The ground-state spin of Fe₅Gd₂ as a 7-site fragment of the face-centred cubic lattice

Sites 1, 2 are Gd³⁺ (s = 7/2); sites 3…7 are Fe³⁺ (s = 5/2). H = Σ J Sᵢ·Sⱼ over 12 bonds (model values, cm⁻¹):
J = 50 on 3–4, 3–5, 3–7, 4–6, 4–7, 5–6, 5–7, 6–7
J = 1 on 1–3, 1–4, 2–5, 2–6
Without diagonalizing, which total spin from 1/2 to 39/2 has the least energy E(S)? M is the total Sᶻ.

Bounds are rounded outwards (lower ones down, upper ones up). Differences and the percentage come from the printed bounds.

Lieb–Mattis fails on the loop 1–3–4–1, with its 3 antiferromagnetic bonds. A best collinear state turns 4, 5 down and frustrates 1–3, 2–6, 3–7, 6–7, for an energy −2535 + 2×642.5 = −1250 and |M| = 19/2. Others tie with it at |M| = 5/2 and 9/2.

S(A) sums the spins on the sites A, and a ⊗ b → c gives the sizes of two spins and of their sum. In a coupled state Sᵢ acts as gᵢS(A) (projection theorem), with g = 1 at first. Joining A to B adds the energy K times the product S(A)·S(B), where K = Σ J gᵢgⱼ over the bonds between them:
  Align S(1,2) to 7: g = 1/2.
  Align S(3,6) to 5: g = 1/2.
  Align S(4,5) to 5: g = 1/2.
  S(3,6) with S(4,5), 5 ⊗ 5 → 3: product (12 − 30 − 30)/2 = −24, K = 4×50×(1/2)×(1/2) = 50, energy −1200; g scales by 1/2 and 1/2.
  S(3,4,5,6) with S₇, 3 ⊗ 5/2 → 1/2: product (0.75 − 12 − 8.75)/2 = −10, K = 4×50×(1/4) = 50, energy −500; g scales by (12 − 10)/0.75 = 8/3 and −5/3.
  S(1,2) with S(3…7), 7 ⊗ 1/2 → 13/2: product (48.75 − 56 − 0.75)/2 = −4, K = 4×1×(1/2)×(2/3) = 4/3, energy −16/3.
So min E ≤ −1200 − 500 − 16/3 = −5116/3, with S = 13/2. A matrix-product state certifies E(13/2) ≤ −1705.7. Any sector with a lower bound above that is out.

Split H − 207M into solvable pieces, whose minima add up to a lower bound. M′ is a piece's own M:
  0.5 S(1,3,4)² − 5.5M′ is least at spin 9/2: 0.5×24.75 − 5.5×(9/2) = −12.375; likewise S(2,5,6)²
  12.25 S(3,4,7)² − 39.75M′ is least at spin 3/2: 12.25×3.75 − 39.75×(3/2) = −13.6875; likewise S(5,6,7)²
  12.75 S(3,5,7)² − 63.75M′ is least at spin 3/2: 12.75×3.75 − 63.75×(3/2) = −47.8125; likewise S(4,6,7)²
  24.5 S(3,6)·S(4,5) − 98M′ is least at 5 ⊗ 5 → 3: 24.5×(−24) − 98×3 = −882
Bonds in several pieces get their full J: 2×24.5 + 1 = 50 on 3–4; 25.5 + 24.5 = 50 on 3–5, 3–7 (and bonds equivalent by symmetry). The pieces' fields total 5.5 on 1, 2; 98 + 63.75 + 39.75 + 5.5 = 207 on 3, 4, 5, 6; 2×63.75 + 2×39.75 = 207 on 7. The field missing on single spins costs at most 2×201.5×(7/2) = 1410.5. Subtract the squares' s(s+1) terms, 1345.75. The sum is −2×12.375 − 2×13.6875 − 2×47.8125 − 882 − 1410.5 − 1345.75 = −3786, so at M = S, E(S) ≥ −3786 + 207S. That reaches −1705.7 at S ≈ 10.05, and excludes S ≥ 21/2.

A moment bound minimizes ⟨H⟩ requiring only ⟨O†O⟩ ≥ 0 for spin polynomials O of a given degree (at degree 3, scalars and vectors on connected sites), and that S² acts as S(S+1) in the moments used. Optimality adds two facts about a sector's lowest state: ⟨[H, Sᵢ·Sⱼ×Sₖ]⟩ = 0, and ⟨[O, [H, O]]⟩ ≥ 0 for O = Σ c Sᵢ·Sⱼ. Certified bounds on E(S) (costs are for S = 13/2), with a dash where one wasn't run:
S | multiplets | degree 1 (8 moments, <0.1 s) ≥ | degree 2 (79, <0.1 s) ≥ | + optimality (79, 0.1 s) ≥ | + degree 3 (386, 0.4 s) ≥ | trial ≤
1/2 | 1364 | −1970.4 | −1712.2 | −1712.1 | – | −1701.5
3/2 | 2594 | −1972.0 | −1719.2 | −1719.1 | −1719.0 | −1702.2
5/2 | 3576 | −1973.5 | −1719.3 | −1719.2 | −1719.1 | −1702.8
7/2 | 4231 | −1975.0 | −1719.4 | −1719.3 | −1719.2 | −1703.5
9/2 | 4530 | −1976.5 | −1719.5 | −1719.5 | −1719.3 | −1704.2
11/2 | 4489 | −1978.0 | −1719.7 | −1719.7 | −1719.4 | −1705.0
13/2 | 4164 | −1979.4 | −1719.9 | −1719.8 | −1719.6 | −1705.7
15/2 | 3636 | −1980.3 | −1702.8 | −1702.8 | −1702.7 | −1702.6
17/2 | 2996 | −1948.9 | −1627.2 | – | – | –
19/2 | 2331 | −1867.3 | −1500.1 | – | – | –
The spins not listed are already excluded.

Degree 1 removes none; degree 2 removes S = 15/2, 17/2 and 19/2; optimality removes none; degree 3 removes none. E(13/2) is enclosed to 13.9 cm⁻¹ (0.81% of 1705.7). The bounds don't decide among S = 1/2 to 13/2. The trial energy for S = 11/2 is 0.7 cm⁻¹ above that for 13/2, and E(11/2) is enclosed to 14.4.

Uncertified mean ⟨Sᶻᵢ⟩ at M = S = 13/2 in the last relaxation (trial state in brackets): 3.25 (3.47) on {1,2}, −0.10 (−0.34) on {3,4,5,6}, 0.39 (0.92) on {7}. Over all sites they add up to M, apart from rounding.